Building the Kantorovich potential of four electrons on 7 sites of a diamond lattice

A finite lattice model has four electrons, at most two per site. With coordinates in units of 1/√3, the sites are A (3,1,0), B (1,3,0), C (0,0,1), D (2,2,1), E (1,1,2), F (3,3,2), G (2,0,3). The Coulomb pair energy 120/r is rounded to w = 120, 73, 63, 48 at squared distances r² = 1, 8/3, 11/3, 19/3. A pair on one site has w = 360. The mean occupations are ρ = A 0.5, B 0.4, C 0.3, D 1.2, E 0.9, F 0.4, G 0.3. A plan is a mixture of configurations (lists of occupied sites) with these means, and V is the least mean repulsion of any plan. No quantum state with these occupations has less.

The pair energies are
    A   B   C   D   E   F   G
A 360  73  63 120  73  73  63
B     360  63 120  73  73  48
C         360  73 120  48  73
D             360 120 120  73
E                 360  73 120
F                     360  63
G                         360

Given any potential u on the sites, call a configuration's repulsion minus its sum of u its net energy. If c is the lowest of the 161 net energies, averaging gives V ≥ c + Σ u_i ρ_i. Start from the potential of ρ less the one unit of charge nearest the site (its own first), rounded: u = A 246, B 237, C 209, D 380, E 299, F 237, G 209. The lowest are BCDG, CDFG, with c = 450 − 237 − 209 − 380 − 209 = −585, so V ≥ −585 + 1163.1 = 578.1.

If every lowest configuration has at most k electrons in a set S, but ρ(S) > k, raising u on S by δ gains δ(ρ(S) − k), until a fuller configuration ties. Each step scans many sets for an S with a large gain. It lists the configurations that are lowest, then one that ties with them soonest and its present net energy. A site written twice counts double, and is raised by 2δ.
1. S = D has ρ = 1.2 but gets 1 from BCDG, CDFG. CDDG has 2 there, at 725 − 209 − 380 − 380 − 209 = −453, so δ = 132. Now u = (246, 237, 209, 512, 299, 237, 209), c = −717, V ≥ 604.5.
2. S = DE has ρ = 2.1 but gets at most 2 from BCDG, CDDG, CDFG. CDDE has 3 there, at 866 − 209 − 512 − 512 − 299 = −666, so δ = 51. Now u = (246, 237, 209, 563, 350, 237, 209), c = −819, V ≥ 609.6.
3. S = BCEFG has ρ = 2.3 but gets 2 from CDDE, CDDG, DDEG. BDEF has 3 there, at 579 − 237 − 563 − 350 − 237 = −808, so δ = 11. Now u = (246, 248, 220, 563, 361, 248, 220), c = −841, V ≥ 612.9.
4. S = A has ρ = 0.5 but gets none from BDEF, CDDE, CDDG, DDEG. ABDE has 1 there, at 579 − 246 − 248 − 563 − 361 = −839, so δ = 2. Now u = (248, 248, 220, 563, 361, 248, 220), c = −841, V ≥ 613.9.
5. S = ABCCEEFGG has ρ = 4.3 but gets 4 from ABDE, ADEF, BDEF, CDDE, CDDG, DDEG. BDEG has 5 there, at 554 − 248 − 563 − 361 − 220 = −838, so δ = 3. Now u = (251, 251, 226, 563, 367, 251, 226), c = −853, V ≥ 614.8.

The lowest configurations can now be mixed into ρ, and such a plan attains the bound:
probability | configuration | repulsion | sum of u
0.3 | ABDE | 73 + 120 + 73 + 120 + 73 + 120 = 579 | 1432
0.2 | ADEF | 120 + 73 + 73 + 120 + 120 + 73 = 579 | 1432
0.2 | CDEF | 73 + 120 + 48 + 120 + 120 + 73 = 554 | 1407
0.1 | BDEG | 120 + 73 + 48 + 120 + 73 + 120 = 554 | 1407
0.1 | CDDG | 73 + 73 + 73 + 360 + 73 + 73 = 725 | 1578
0.1 | DDEG | 360 + 120 + 73 + 120 + 73 + 120 = 866 | 1719
Hence V = 0.3·579 + 0.2·579 + 0.2·554 + 0.1·554 + 0.1·725 + 0.1·866 = 614.8, which is 537.76 below the mean field, ½Σ_ij w_ij ρ_i ρ_j = 1152.56. Relative to that 537.76, the gap was 6.8% initially, 1.9% after step 1, 0.35% after step 3 and 0.17% after step 4.